Order of two Bloch levels at k = (1/2, 0, 1/2) in a body-centred orthorhombic lattice with space group Imma

A particle in the infinite continuum has H = −∇² + V, with

V = 0.3 C₁ + 0.2 C₂ − 0.2 C₃
C₁ = sin y sin z
C₂ = cos x cos z
C₃ = cos 2x

The coordinates are the phases bᵢ·r of the conventional cell's reciprocal basis, so ∇² = ∂x² + 0.75∂y² + 1.25∂z², with energies in units of ħ²b₁²/2m. Reciprocal vectors G = (h, j, l) have integer entries with h + j + l even, and |G|² = h² + 0.75j² + 1.25l².

At Bloch vector k = (1/2, 0, 1/2), sector A is even under (x, y, z) → (x, −y + π, z) and (−x, −y, −z). Sector B is even under (x, −y + π, z), and odd under (−x, y + π, −z). Bound their lowest levels, E_A and E_B, and Δ = E_B − E_A.

Bounds are rounded outwards (lower ones down, upper ones up). Percentages, and bounds on Δ for this V, come from the printed numbers.

Term by term V ≥ −(0.3×1 + 0.2×1 + 0.2×1) = −0.7, and subdividing the cell proves V ≥ v = −0.561.

Sector A has symmetrized waves of kinetic energy 0.5625, 1.3125, 2.5625, …, of which twelve are needed.

function | kinetic energy t | mean square
f₁ = cos(x/2 + z/2) | 0.5625 | 1/2
f₂ = sin(x/2 − z/2) sin y | 1.3125 | 1/4
f₃ = cos(3x/2 − z/2) | 2.5625 | 1/2
f₄ = cos(x/2 − 3z/2) | 3.0625 | 1/2
f₅ = sin(3x/2 + z/2) sin y | 3.3125 | 1/4
f₆ = cos(x/2 + z/2) cos 2y | 3.5625 | 1/4
f₇ = sin(x/2 + 3z/2) sin y | 3.8125 | 1/4
f₈ = cos(3x/2 + 3z/2) | 5.0625 | 1/2
f₉ = sin(3x/2 − 3z/2) sin y | 5.8125 | 1/4
f₁₀ = cos(x/2 − 3z/2) cos 2y | 6.0625 | 1/4
f₁₁ = cos(5x/2 + z/2) | 6.5625 | 1/2
f₁₂ = sin(5x/2 − z/2) sin y | 7.3125 | 1/4

C₁f₁ = −(1/2) f₂ + (1/2) f₇
C₂f₁ = (1/4) f₁ + (1/4) f₃ + (1/4) f₄ + (1/4) f₈
C₃f₁ = (1/2) f₃ + (1/2) f₁₁
Vf₁ = 0.05 f₁ − 0.15 f₂ − 0.05 f₃ + 0.05 f₄ + 0.15 f₇ + 0.05 f₈ − 0.1 f₁₁
C₁f₂ = −(1/4) f₁ + (1/4) f₄ + (1/4) f₆ − (1/4) f₁₀
C₂f₂ = −(1/4) f₂ + (1/4) f₅ − (1/4) f₇ + (1/4) f₉
C₃f₂ = −(1/2) f₅ + (1/2) f₁₂
Vf₂ = −0.075 f₁ − 0.05 f₂ + 0.075 f₄ + 0.15 f₅ + 0.075 f₆ − 0.05 f₇ + 0.05 f₉ − 0.075 f₁₀ − 0.1 f₁₂

So f₁ has energy θ = 0.5625 + 0.05 = 0.6125, and squared couplings (after normalization) w₂ = 0.15²/2 = 0.01125, w₃ = 0.05² = 0.0025, w₄ = 0.05² = 0.0025, w₇ = 0.15²/2 = 0.01125, w₈ = 0.05² = 0.0025 and w₁₁ = 0.1² = 0.01. Orthogonal to f₁ and f₂, H ≥ t + v ≥ 2.5625 − 0.561 = 2.0015. So E = 0.5852 is a lower bound if the Schur complement of H − E on f₁ and f₂ is nonnegative. Each other function lowers that by at most the product of its couplings over t + v − E, which leaves 1/2 × [[a, b], [b, c]], with
a = 0.0273 − 0.0025/1.4163 − 0.0025/1.9163 − 0.01125/2.6663 − 0.0025/3.9163 − 0.01/5.4163 ≥ 0.01752
c = 0.33865 − 0.005625/1.9163 − 0.01125/2.1663 − 0.0028125/2.4163 − 0.00125/2.6663 − 0.00125/4.6663 − 0.0028125/4.9163 − 0.005/6.1663 ≥ 0.32723
|b| = |−0.075 − 0.00375/1.9163 + 0.00375/2.6663| ≤ 0.07556
As a > 0 and ac ≥ b², E_A ≥ 0.5852. From above, f₁ + u f₂ has energy (0.6125 − 0.15 u + 0.63125 u²)/(1 + 0.5 u²), and u = 0.22 gives E_A ≤ 0.5957.

Sector B starts at t = 0.5625, 1.3125, 2.5625, …, of which twelve are needed.

function | t | mean square
g₁ = sin(x/2 + z/2) | 0.5625 | 1/2
g₂ = cos(x/2 − z/2) sin y | 1.3125 | 1/4
g₃ = sin(3x/2 − z/2) | 2.5625 | 1/2
g₄ = sin(x/2 − 3z/2) | 3.0625 | 1/2
g₅ = cos(3x/2 + z/2) sin y | 3.3125 | 1/4
g₆ = sin(x/2 + z/2) cos 2y | 3.5625 | 1/4
g₇ = cos(x/2 + 3z/2) sin y | 3.8125 | 1/4
g₈ = sin(3x/2 + 3z/2) | 5.0625 | 1/2
g₉ = cos(3x/2 − 3z/2) sin y | 5.8125 | 1/4
g₁₀ = sin(x/2 − 3z/2) cos 2y | 6.0625 | 1/4
g₁₁ = sin(5x/2 + z/2) | 6.5625 | 1/2
g₁₂ = cos(5x/2 − z/2) sin y | 7.3125 | 1/4

C₁g₁ = (1/2) g₂ − (1/2) g₇
C₂g₁ = −(1/4) g₁ + (1/4) g₃ − (1/4) g₄ + (1/4) g₈
C₃g₁ = −(1/2) g₃ + (1/2) g₁₁
Vg₁ = −0.05 g₁ + 0.15 g₂ + 0.15 g₃ − 0.05 g₄ − 0.15 g₇ + 0.05 g₈ − 0.1 g₁₁
C₁g₂ = (1/4) g₁ − (1/4) g₄ − (1/4) g₆ + (1/4) g₁₀
C₂g₂ = (1/4) g₂ + (1/4) g₅ + (1/4) g₇ + (1/4) g₉
C₃g₂ = (1/2) g₅ + (1/2) g₁₂
Vg₂ = 0.075 g₁ + 0.05 g₂ − 0.075 g₄ − 0.05 g₅ − 0.075 g₆ + 0.05 g₇ + 0.05 g₉ + 0.075 g₁₀ − 0.1 g₁₂

Here θ = 0.5625 − 0.05 = 0.5125, and w₂ = 0.15²/2 = 0.01125, w₃ = 0.15² = 0.0225, w₄ = 0.05² = 0.0025, w₇ = 0.15²/2 = 0.01125, w₈ = 0.05² = 0.0025 and w₁₁ = 0.1² = 0.01. Keeping g₁ and g₂, with E = 0.4772 below 2.5625 − 0.561:
a = 0.0353 − 0.0225/1.5243 − 0.0025/2.0243 − 0.01125/2.7743 − 0.0025/4.0243 − 0.01/5.5243 ≥ 0.01281
c = 0.44265 − 0.005625/2.0243 − 0.00125/2.2743 − 0.0028125/2.5243 − 0.00125/2.7743 − 0.00125/4.7743 − 0.0028125/5.0243 − 0.005/6.2743 ≥ 0.43613
|b| = |0.075 − 0.00375/2.0243 + 0.00375/2.7743| ≤ 0.0745
As a > 0 and ac ≥ b², E_B ≥ 0.4772. From above, g₁ + u g₂ has energy (0.5125 + 0.15 u + 0.68125 u²)/(1 + 0.5 u²), and u = −0.17 gives E_B ≤ 0.4995.

So far −0.1185 ≤ Δ ≤ −0.0857, which already puts B lower. Now let P project on a sector's n functions of least kinetic energy, listed above or not. Ritz's upper bound ignores the rest. Schur's lower bound keeps the couplings to them, but lowers V to −0.561 among them. Aronszajn's lowers W = V + 0.561 ≥ 0 to WP(PWP)⁻¹PW, and also bounds the second level, which Temple's inequality needs.

sector | n | Ritz (upper) | Schur | Aronszajn | Temple | (upper − best lower)/splitting | time
A | 1 | 0.613 | 0.547 | 0.552 | 0.419 | 58% | 4 ms
A | 3 | 0.5944 | 0.5856 | 0.5858 | 0.5530 | 8.2% | 5 ms
A | 7 | 0.5894 | 0.5868 | 0.5868 | 0.5701 | 2.5% | 7 ms
A | 16 | 0.5870405 | 0.5870308 | 0.5870309 | 0.5869139 | 0.0091% | 5 ms
A | 36 | 0.58703180 | 0.58703134 | 0.58703135 | 0.58702138 | 0.00043% | 10 ms
B | 1 | 0.513 | 0.452 | 0.458 | 0.306 | 52% | 3 ms
B | 3 | 0.4888 | 0.4808 | 0.4809 | 0.4568 | 7.5% | 2 ms
B | 7 | 0.4844 | 0.4816 | 0.4816 | 0.4686 | 2.7% | 3 ms
B | 16 | 0.481910 | 0.481893 | 0.481893 | 0.481733 | 0.016% | 3 ms
B | 36 | 0.48189503 | 0.48189457 | 0.48189457 | 0.48188681 | 0.00044% | 5 ms

Hence −0.10513723 ≤ Δ ≤ −0.10513632, and B is lower. Among all the levels at this k (uncertified), E_A is band 2 and E_B is band 1.

First-order perturbation theory gives Δ = −0.1. Second order gives 0.6125 − 0.01125/0.75 − 0.0025/2 − 0.0025/2.5 − 0.01125/3.25 − 0.0025/4.5 − 0.01/6 ≈ 0.5896 for A, which is provably too high, by about 2.4% of |Δ|. For B it gives 0.5125 − 0.01125/0.75 − 0.0225/2 − 0.0025/2.5 − 0.01125/3.25 − 0.0025/4.5 − 0.01/6 ≈ 0.4796, which is provably too low, by about 2.2% of |Δ|.

With λV in place of V, the two unrounded second-order sums predict Δ ≈ −0.1 λ − 0.01 λ².

λ | predicted | certified Δ
−1 | 0.0900 | [0.0861, 0.0862]
0.25 | −0.0256 | [−0.0256, −0.0255]
0.5 | −0.0525 | [−0.0520, −0.0519]
1 | −0.110 | [−0.106, −0.105]
2 | −0.240 | [−0.201, −0.200]
4 | −0.560 | [−0.302, −0.301]